Coupled CH₃ and CD₃ tops in (E)-2-pentene

In (E)-2-pentene (SMILES C/C=C/CC), with the dihedral C–C–C–C near 120°, top 1 is a CH₃ on C and top 2 a CD₃ on C. Let φᵢ be top i's angle from the potential's minimum, right-handed about the bond that points out to it. With pᵢ = −i∂/∂φᵢ, yᵢ = 1 − cos 3φᵢ and sᵢ = sin 3φᵢ, the model on the torus is, in cm⁻¹,

H = 5.79p₁² + 2.97p₂² − 0.73p₁p₂ + 347y₁ + 573y₂ − s₁s₂.

The potential was fitted to MP2/def2-TZVP energies of relaxed structures (rms error 30 cm⁻¹), and the kinetic terms come from the moments of inertia; the rounded numbers define H. Each pᵢ is conserved modulo 3. Let E(σ₁,σ₂) be the lowest level with pᵢ ≡ σᵢ, and bound E(0,0), E(1,0), E(0,1), E(1,1) and E(1,−1) well enough to order them. All claims are about this model, not about experiment.

Bounds, including derived ones and the separated tops' levels, are rounded outwards (lower ones down, upper ones up), unless marked ≈. The percentage comes from the printed numbers.

First separate the tops, using −0.73p₁p₂ ≥ −0.365(p₁² + p₂²) and −s₁s₂ ≥ −0.5(s₁² + s₂²). Then H ≥ h₁ + h₂, with h₁ = 5.425p₁² + 347y₁ − 0.5s₁² and h₂ = 2.605p₂² + 573y₂ − 0.5s₂². Plane waves with a bounded tail give their two lowest levels from below: h₁ has 88.765 and 259.485 for σ = 0, and 88.766 and 259.462 for σ = ±1; h₂ has 80.4 and 238.107 for σ = 0, and 80.4 and 238.107 for σ = ±1. The sum of the two tops' lowest levels bounds a sector's lowest level. The smaller sum with one top excited, β, bounds its next level.

sector | separable bound | β
(0,0) | 169.165 | 326.872
(1,0) | 169.166 | 326.873
(0,1) | 169.165 | 326.872
(1,1) | 169.166 | 326.873
(1,−1) | 169.166 | 326.873

Against the upper bound E(0,0) ≤ 177.348854 found below, this is 8.18 too low (4.6% of E(0,0), in 400 ms), whereas the product state closest to the last Ritz vector below gives E(0,0) ≤ 177.51, 0.16 higher. Switching on one coupling at a time (uncertified), −0.73p₁p₂ moves the level by −0.17 and leaves a slack of 8.0; −s₁s₂ moves the level by −8.7×10⁻⁵ and leaves a slack of 0.18.

In waves with pᵢ = σᵢ + 3kᵢ, the diagonal is the kinetic energy plus 920, and the elements for a step in (p₁, p₂) are −173.5 for ±(3, 0), −286.5 for ±(0, 3), 0.25 for ±(3, 3) and −0.25 for ±(3, −3). Keep |kᵢ| ≤ M. The Ritz vector's mean and variance, evaluated exactly, go into Temple's inequality with β. In the table it first beats the separable bound at M = 4, where it is 177.644 − 293.19/(326.872 − 177.644) ≈ 175.68 for E(0,0). Differences between sectors are taken before the levels' bounds are rounded.

M | E(0,0) | E(1,0) − E(0,0) | E(0,1) − E(0,0) | E(1,1) − E(1,−1) | time
1 | [−2405, 308] | [−3379, 2716] | [−3128, 2715] | [−3927, 4191] | –
2 | [103, 201] | [−100, 99] | [−99, 99] | [−105, 105] | 20 ms
3 | [164, 181] | [−17, 17] | [−18, 17] | [−19, 19] | 30 ms
4 | [175.6, 177.7] | [−2.0, 2.0] | [−2.4, 2.1] | [−2.6, 2.6] | 50 ms
5 | [177.22, 177.37] | [−0.15, 0.15] | [−0.21, 0.16] | [−0.22, 0.22] | 70 ms
6 | [177.3430, 177.3495] | [−0.006, 0.008] | [−0.011, 0.007] | [−0.011, 0.011] | 100 ms
7 | [177.34869, 177.34887] | [0.00053, 0.00089] | [−0.00032, 0.00019] | [−0.00033, 0.00033] | 100 ms
8 | [177.348850, 177.348854] | [0.0007107, 0.0007170] | [−6.4×10⁻⁶, 3.4×10⁻⁶] | [−7×10⁻⁶, 7×10⁻⁶] | 200 ms
9 | [177.348853, 177.348854] | [0.00071381, 0.00071389] | [−8×10⁻⁸, 5×10⁻⁸] | [−9×10⁻⁸, 9×10⁻⁸] | 300 ms
10 | [177.348853, 177.348854] | [0.00071385, 0.00071386] | [7.2×10⁻⁹, 8.4×10⁻⁹] | [−9×10⁻¹⁰, 9×10⁻¹⁰] | 300 ms
11 | [177.348853, 177.348854] | [0.00071385, 0.00071386] | [8.0419×10⁻⁹, 8.0496×10⁻⁹] | [−6×10⁻¹², 6×10⁻¹²] | 500 ms
12 | [177.348853, 177.348854] | [0.00071385, 0.00071386] | [8.0474×10⁻⁹, 8.0476×10⁻⁹] | [−2.58×10⁻¹³, −2.02×10⁻¹³] | 700 ms
13 | [177.348853, 177.348854] | [0.00071385, 0.00071386] | [8.0474×10⁻⁹, 8.0475×10⁻⁹] | [−2.3010×10⁻¹³, −2.2989×10⁻¹³] | 700 ms

The sign of E(1,0) − E(0,0) is fixed at M = 7, the sign of E(0,1) − E(0,0) is fixed at M = 10 and the sign of E(1,1) − E(1,−1) is fixed at M = 12. The last row's bounds also put E(1,0) − E(0,1) in [0.00071384, 0.00071385] and E(1,1) − E(1,0) in [8.0472×10⁻⁹, 8.0473×10⁻⁹], so the order in (E)-2-pentene is E(0,0) < E(0,1) < E(1,0) < E(1,1) < E(1,−1). The splitting E(1,0) − E(0,0) is 21.400 to 21.401 MHz. For independent tops the splittings would add; here the mean of E(1,±1) departs from that by an amount in [−1.78×10⁻¹³, −1.76×10⁻¹³]. Alone, and uncertified, −0.73p₁p₂ would make E(1,1) − E(1,−1) equal to −2.3×10⁻¹³, and −s₁s₂ to 5.4×10⁻²¹.

Gaps and ratios use the printed bounds unless stated. Intermediate decimals and uncertified values are each rounded from full precision. The conclusions use the row M = 13.